A sum of squares for free fermions on a graph of six sites and eight bonds

The c are fermion operators, and n = c†c. There are N particles. Enclose the lowest eigenvalue E₀ of
  (a) H = −n₅ − n₆ + (2c†₁c₂ + 2c†₁c₃ + 2c†₂c₄ + 2c†₃c₄ + 2c†₃c₅ + 2c†₃c₆ + 2c†₄c₅ + 2c†₄c₆ + h.c.); N = 3
  (b) H = −n₅ − n₆ − (2c†₁c₂ + c†₁c₃ + c†₂c₄ + 2c†₃c₄ + c†₃c₅ + c†₃c₆ + c†₄c₅ + c†₄c₆ + h.c.); N = 4

(a) The aim is to write the energy as a constant plus squares A†A, whose means cannot be negative. H is unchanged by complex conjugation and the site permutations (5 6) and (1 2)(3 4). Average the ground state over the group that these generate, and write ≃ between operators that then have equal means. Then H ≃ −2n₅ + 4c†₁c₂ + 8c†₁c₃ + 4c†₃c₄ + 16c†₃c₅. Take
  A₁ = 3c₂ + 7c₃ + 10c₄ + 6c₅ + 6c₆
    A₁†A₁ = 9n₂ + 49n₃ + 100n₄ + 36n₅ + 36n₆ + (21c†₂c₃ + 30c†₂c₄ + 18c†₂c₅ + 18c†₂c₆ + 70c†₃c₄ + 42c†₃c₅ + 42c†₃c₆ + 60c†₄c₅ + 60c†₄c₆ + 36c†₅c₆ + h.c.) ≃ 9n₁ + 149n₃ + 72n₅ + 60c†₁c₃ + 42c†₁c₄ + 72c†₁c₅ + 140c†₃c₄ + 408c†₃c₅ + 72c†₅c₆
  A₂ = c₁ + 2c₂ + c₄
    A₂†A₂ = n₁ + 4n₂ + n₄ + (2c†₁c₂ + c†₁c₄ + 2c†₂c₄ + h.c.) ≃ 5n₁ + n₃ + 4c†₁c₂ + 4c†₁c₃ + 2c†₁c₄
  A₃ = 4c†₁ − 7c†₂ − c†₃ + 10c†₄ − 6c†₅ − 6c†₆
    A₃†A₃ = 238 − 16n₁ − 49n₂ − n₃ − 100n₄ − 36n₅ − 36n₆ + (28c†₁c₂ + 4c†₁c₃ − 40c†₁c₄ + 24c†₁c₅ + 24c†₁c₆ − 7c†₂c₃ + 70c†₂c₄ − 42c†₂c₅ − 42c†₂c₆ + 10c†₃c₄ − 6c†₃c₅ − 6c†₃c₆ + 60c†₄c₅ + 60c†₄c₆ − 36c†₅c₆ + h.c.) ≃ 238 − 65n₁ − 101n₃ − 72n₅ + 56c†₁c₂ + 148c†₁c₃ − 94c†₁c₄ − 72c†₁c₅ + 20c†₃c₄ + 216c†₃c₅ − 72c†₅c₆
  (Σn − 3) ≃ −3 + 2n₁ + 2n₃ + 2n₅, whose mean is 0
Let W = A₁†A₁ + 26A₂†A₂ + A₃†A₃ − 37(Σn − 3), and compare it with the energy term by term:
operator | coefficient in W | in 40H
c†₁c₂ | 26·4 + 56 = 160 | 160
c†₁c₃ | 60 + 26·4 + 148 = 312 | 320
c†₃c₄ | 140 + 20 = 160 | 160
c†₃c₅ | 408 + 216 = 624 | 640
n₅ | 72 − 72 − 37·2 = −74 | −80
n₁ | 9 + 26·5 − 65 − 37·2 = 0 | 0
c†₁c₄ | 42 + 26·2 − 94 = 0 | 0
c†₁c₅ | 72 − 72 = 0 | 0
n₃ | 149 + 26 − 101 − 37·2 = 0 | 0
c†₅c₆ | 72 − 72 = 0 | 0
1 | 238 − 37·(−3) = 349 | 0
So 40H ≃ W − 349 − 6n₅ + 8c†₁c₃ + 16c†₃c₅. As ⟨W⟩ ≥ 0 and products of n's have means in [0, 1] and the other terms in [−½, ½], E₀ ≥ (−349 − 6 − 4 − 8)/40 = −9.175.

For an upper bound, fill the orthogonal orbitals (−1, 1, 1, −1, 0, 0), (0, 0, 0, 0, 1, −1) and (1, 1, −3, −3, 4, 4). Then γᵢⱼ = ⟨c†ᵢcⱼ⟩ is the sum of vᵢvⱼ/|v|² over the orbitals v, so γ₁₁ = γ₂₂ = 7/26, γ₃₃ = γ₄₄ = 11/26, γ₅₅ = γ₆₆ = 21/26, γ₁₂ = γ₃₅ = γ₃₆ = γ₄₅ = γ₄₆ = −3/13, γ₁₃ = γ₂₄ = −4/13, γ₃₄ = −1/13. This gives 20·(−3/13) + 8·(−4/13) + 4·(−1/13) = −96/13 from the hopping and −2·(21/26) = −21/13 from the site terms. So ⟨H⟩ = −9.

Hence −9.175 ≤ E₀ ≤ −9, a gap of 2.4% of the energy that the trial state gains by hopping (7.385). Numerically (uncertified) E₀ ≈ −9.0000, so the lower bound has all of the slack. Of the unrounded lower bound's slack in the ground state, in shares rounded to add up, the squares in turn hold 0%, 0%, 0%, and the leftover terms 100%.

(b) Average as before. Then H ≃ −2n₅ − 4c†₁c₂ − 4c†₁c₃ − 4c†₃c₄ − 8c†₃c₅. Take
  A₁ = c₁ − c₂ − c₃ + c₄
    A₁†A₁ = n₁ + n₂ + n₃ + n₄ − (c†₁c₂ + c†₁c₃ − c†₁c₄ − c†₂c₃ + c†₂c₄ + c†₃c₄ + h.c.) ≃ 2n₁ + 2n₃ − 2c†₁c₂ − 4c†₁c₃ + 4c†₁c₄ − 2c†₃c₄
  A₂ = 3c†₁ + 3c†₂ + c†₃ + c†₄
    A₂†A₂ = 20 − 9n₁ − 9n₂ − n₃ − n₄ − (9c†₁c₂ + 3c†₁c₃ + 3c†₁c₄ + 3c†₂c₃ + 3c†₂c₄ + c†₃c₄ + h.c.) ≃ 20 − 18n₁ − 2n₃ − 18c†₁c₂ − 12c†₁c₃ − 12c†₁c₄ − 2c†₃c₄
  A₃ = 2c†₃ + 2c†₄ + 3c†₅
    A₃†A₃ = 17 − 4n₃ − 4n₄ − 9n₅ − (4c†₃c₄ + 6c†₃c₅ + 6c†₄c₅ + h.c.) ≃ 17 − 8n₃ − 9n₅ − 8c†₃c₄ − 24c†₃c₅
  (Σn − 4) ≃ −4 + 2n₁ + 2n₃ + 2n₅, whose mean is 0
Let W = 3A₁†A₁ + A₂†A₂ + 2A₃†A₃ + 6(Σn − 4):
operator | in W | in 6H
c†₁c₂ | 3·(−2) − 18 = −24 | −24
c†₁c₃ | 3·(−4) − 12 = −24 | −24
c†₃c₄ | 3·(−2) − 2 + 2·(−8) = −24 | −24
c†₃c₅ | 2·(−24) = −48 | −48
n₅ | 2·(−9) + 6·2 = −6 | −12
n₁ | 3·2 − 18 + 6·2 = 0 | 0
c†₁c₄ | 3·4 − 12 = 0 | 0
n₃ | 3·2 − 2 + 2·(−8) + 6·2 = 0 | 0
1 | 20 + 2·17 + 6·(−4) = 30 | 0
So 6H ≃ W − 30 − 6n₅. Thus E₀ ≥ (−30 − 6)/6 = −6.

For an upper bound, take the state (unnormalized; a ket lists its sites' occupations, and its own creation operators stand in the order of those sites):
  |101011⟩ + |100111⟩ + |011011⟩ + |010111⟩ on sites 1, 2, 3, 4, 5 and 6, with ⟨c†₁c₂⟩ = ⟨c†₃c₄⟩ = 1/2, ⟨c†₁c₃⟩ = ⟨c†₂c₄⟩ = ⟨c†₃c₅⟩ = ⟨c†₃c₆⟩ = ⟨c†₄c₅⟩ = ⟨c†₄c₆⟩ = 0, ⟨n₅⟩ = ⟨n₆⟩ = 1
This gives −8·(1/2) = −4 from the hopping and −2 from the site terms. So ⟨H⟩ = −6. The bounds meet, so E₀ = −6.